Random springs in a harmonic body-centred cubic lattice: the zero-point energy

Atoms of mass 1 on an infinite body-centred cubic lattice move in three dimensions. A spring along the unit vector d costs ½K(d·(x_i − x_j))², with K = 3 to first neighbours (4 springs per atom) and K = 1 to second neighbours (3 springs per atom). Independently, with probability 2/3, each spring has its stiffness multiplied by 4.
Bound the quantum ground-state energy per atom, e, with ħ = 1.

Bounds and ranges, including those in percent, are rounded outwards (lower ends down, upper ends up). Gaps and other percentages come from the printed bounds.

Let ξ = 1 or 4 be the factor on a spring's stiffness, so that ξ_k = ⟨ξᵏ⟩ = 3, 11, 43, 171. With D the force-constant matrix in mass-weighted coordinates, e = ½ tr √D per atom. This is 4.5633 to 4.5643 if every ξ = 1, and 9.1267 to 9.1286 if every ξ = 4. It is jointly concave in the ξ's and, as a trace norm, jointly convex in their square roots. By Jensen's inequality, the uniform crystal with ξ = 3 gives e ≤ 7.906, and that with ξ = 25/9 = ⟨√ξ⟩² gives e ≥ 7.605. The latter is also the energy of two pure domains, up to rounding.

At most μ₀ = 3 modes per atom can have ω > 0. The moments μ_k = tr Dᵏ per atom are sums over closed walks on the springs. Staying on one has the weight K(1/m_i + 1/m_j), and stepping to another at the same atom ±K/m times the cosine of their angle. Using one spring j times brings a factor ξ_j:
μ₁ = 30ξ₁ = 90
μ₂ = 156ξ₂ + 222ξ₁² = 3714
μ₃ = 888ξ₃ + 3348ξ₁ξ₂ + 1176ξ₁³ = 180420
μ₄ = 5232ξ₄ + 25056ξ₁ξ₃ + 11790ξ₂² + 36924ξ₁²ξ₂ + 4368ξ₁⁴ = 9562770

Now 2e sums ω over the modes, and μ_k sums ω²ᵏ. By Hölder's inequality, e ≤ ½√(μ₀μ₁) ≤ 8.216 and e ≥ ½√(μ₁³/μ₂) ≥ 7.005. Polynomials that are nonnegative for ω ≥ 0 and have no odd power beyond ω, summed over the modes, do better:
(ω − 4)²(ω − 7)²(ω² + 22ω + 149) = ω⁶ − 158ω⁴ + 13605ω² − 74536ω + 116816 ≥ 0, so 149072e ≤ 116816μ₀ + 13605μ₁ − 158μ₂ + μ₃, or e ≤ 7.839.
ω(ω − 5)²(ω − 8)²(209ω³ + 5434ω² + 50441ω + 175760) = 209ω⁸ − 38802ω⁶ + 2673089ω⁴ − 102084800ω² + 281216000ω ≥ 0, so 562432000e ≥ 102084800μ₁ − 2673089μ₂ + 38802μ₃ − 209μ₄, or e ≥ 7.577.

Such polynomials with n double roots need the moments up to μ_2n, and the best roots are Gauss nodes. The moments are exact, from an expansion in the fluctuations of ξ with the listed number of terms.
n | μ_2n/μ_(2n−1) | terms | e ≥ | e ≤ | gap/upper bound | seconds from n − 1 to n
2 | 53.0 | 6012 | 7.606 | 7.837 | 2.9% | 0.02
3 | 57.7 | 161076 | 7.728 | 7.799 | 0.91% | 0.5
In all, 7.728 ≤ e ≤ 7.799.

The random mixture lies 1.5% to 2.6% above two pure domains. At other probabilities, with n = 3:
probability | μ₁ | μ₂ | e ≥ | e ≤ | excess over domains
0.1 | 39 | 765.18 | 5.025 | 5.111 | 0.08% to 1.83%
0.25 | 52.5 | 1420.875 | 5.786 | 5.878 | 1.4% to 3.1%
0.5 | 75 | 2713.5 | 6.984 | 7.066 | 2.0% to 3.3%
0.75 | 97.5 | 4255.875 | 8.084 | 8.149 | 1.2% to 2.1%
0.9 | 111 | 5301.18 | 8.699 | 8.753 | 0.3% to 1.0%